A waveguide of width 5 with four bulges

x | 0 | 6 | 10 | 12 | 13 | 15 | 17 | 19 | 21 | 22 | 24 | 28 | 31
ceiling | 5 | 8 | 3 | 6 | 6 | 5 | 7 | 5 | 9 | 8 | 7 | 8 | 4
floor | 0 | 0 | −2 | −1 | 0 | 0 | −1 | −1 | 0 | 0 | −1 | 0 | −1

Two hard walls run straight between these heights, and level beyond them. Bound the eigenvalues λₙ of −∇² below the continuum.

Bounds are rounded outwards (lower ones down, upper ones up), and all levels with the potential V are rounded down. Gaps and percentages come from the printed numbers.

The continuum's edge is π²/25 = 0.3947842. A cross-section of width w costs at least V = π²/w², so the lowest level of −f″ + Vf is a lower bound. Trial states f(x) times the local transverse ground state instead see W = V + (π²(a² + ab + b²)/3 + (a − b)²/4)/w², where a and b are the floor's and ceiling's slopes. So every level of −f″ + Wf is an upper bound (Born–Huang).

x | w | a, b | Ww²
0 to 6 | 5 to 8 | 0, 1/2 | 13π²/12 + 1/16 = 10.75
6 to 10 | 8 to 5 | −1/2, −5/4 | 29π²/16 + 9/64 = 18.03
10 to 12 | 5 to 7 | 1/2, 3/2 | 25π²/12 + 1/4 = 20.81
12 to 13 | 7 to 6 | 1, 0 | 4π²/3 + 1/4 = 13.41
13 to 15 | 6 to 5 | 0, −1/2 | 13π²/12 + 1/16 = 10.75
15 to 17 | 5 to 8 | −1/2, 1 | 5π²/4 + 9/16 = 12.90
17 to 19 | 8 to 6 | 0, −1 | 4π²/3 + 1/4 = 13.41
19 to 21 | 6 to 9 | 1/2, 2 | 11π²/4 + 9/16 = 27.70
21 to 22 | 9 to 8 | 0, −1 | 4π²/3 + 1/4 = 13.41
22 to 24 | 8 | −1/2, −1/2 | 5π²/4 = 12.34
24 to 28 | 8 | 1/4, 1/4 | 17π²/16 = 10.49
28 to 31 | 8 to 5 | −1/3, −4/3 | 16π²/9 + 1/4 = 17.80

At the energy edge − κ², the solution that decays on the left starts with f′/f = κ. By Sturm, a level lies lower exactly if f has a node or ends with f′/f < −κ. In unit steps, integrate with each step's least V at κ = 0.47, and with its largest W at κ = 0.36. The integration carries unrounded values.

to x | w there | least V | f′/f | largest W | f′/f
1 | 11/2 | 0.326 | 0.425 | 0.430 | 0.385
2 | 6 | 0.274 | 0.370 | 0.356 | 0.344
3 | 13/2 | 0.234 | 0.314 | 0.299 | 0.281
4 | 7 | 0.201 | 0.261 | 0.255 | 0.211
5 | 15/2 | 0.175 | 0.208 | 0.219 | 0.136
6 | 8 | 0.154 | 0.156 | 0.191 | 0.052
7 | 29/4 | 0.154 | 0.117 | 0.343 | 0.122
8 | 13/2 | 0.188 | 0.117 | 0.427 | 0.247
9 | 23/4 | 0.234 | 0.158 | 0.545 | 0.411
10 | 5 | 0.299 | 0.241 | 0.721 | 0.595
11 | 6 | 0.274 | 0.274 | 0.832 | 0.715
12 | 7 | 0.201 | 0.237 | 0.578 | 0.606
13 | 6 | 0.201 | 0.214 | 0.372 | 0.448
14 | 11/2 | 0.274 | 0.258 | 0.356 | 0.373
15 | 5 | 0.326 | 0.323 | 0.430 | 0.391
16 | 13/2 | 0.234 | 0.290 | 0.516 | 0.458
17 | 8 | 0.154 | 0.209 | 0.305 | 0.342
18 | 7 | 0.154 | 0.156 | 0.274 | 0.262
19 | 6 | 0.201 | 0.159 | 0.372 | 0.292
20 | 15/2 | 0.175 | 0.139 | 0.770 | 0.580
21 | 9 | 0.122 | 0.075 | 0.493 | 0.514
22 | 8 | 0.122 | 0.021 | 0.210 | 0.300
23 | 8 | 0.154 | 0.001 | 0.193 | 0.173
24 | 8 | 0.154 | −0.019 | 0.193 | 0.084
25 | 8 | 0.154 | −0.040 | 0.164 | −0.019
26 | 8 | 0.154 | −0.062 | 0.164 | −0.127
27 | 8 | 0.154 | −0.087 | 0.164 | −0.267
28 | 8 | 0.154 | −0.117 | 0.164 | −0.514
29 | 7 | 0.154 | −0.155 | 0.363 | −0.834
30 | 6 | 0.201 | −0.151 | 0.494 | −2.765
31 | 5 | 0.274 | −0.064 | 0.712 | node

The first ends above −0.47 with no node, so no level is below 0.1738. The second has a node, so λ₁ ≤ 0.2652. These and finer steps give these levels, where with V only the first is a bound:

step | levels with V | with W
1 | 0.1786, 0.2330, 0.2610, 0.3313, 0.38917 | 0.2590, 0.3449
1/4 | 0.1879, 0.2490, 0.2773, 0.3501 | 0.2510, 0.3272
1/32 | 0.1906, 0.2540, 0.2828, 0.3561 | 0.2488, 0.3225, 0.38686

Cutting off a lead 1.5 widths down with a Robin wall of coefficient κ leaves a tail that costs at least its threshold minus κ². So λₙ is at least the smaller of that and the cut region's n-th level, which finite elements bound by Lehmann–Goerisch. The same functions, with tails that decay at the rate κ, give upper bounds. Binding is the edge minus the upper bound.

n | κ | lower | upper | binding/edge | gap/binding
1 | 0.4199 | 0.218384 | 0.218389 | 44.7% | 0.0028%
2 | 0.3034 | 0.302652 | 0.302654 | 23.3% | 0.0022%
3 | 0.2642 | 0.324895 | 0.324911 | 17.7% | 0.023%

Neumann cuts at x = 0 and 31 leave level 4 at or above 0.4028, so exactly three levels lie below the edge. Of the binding energies of the first three, in steps of 1/32, V gives 116%, 153% and 160%, and W gives 83%, 78% and 11%. The stepped V also has one spurious level.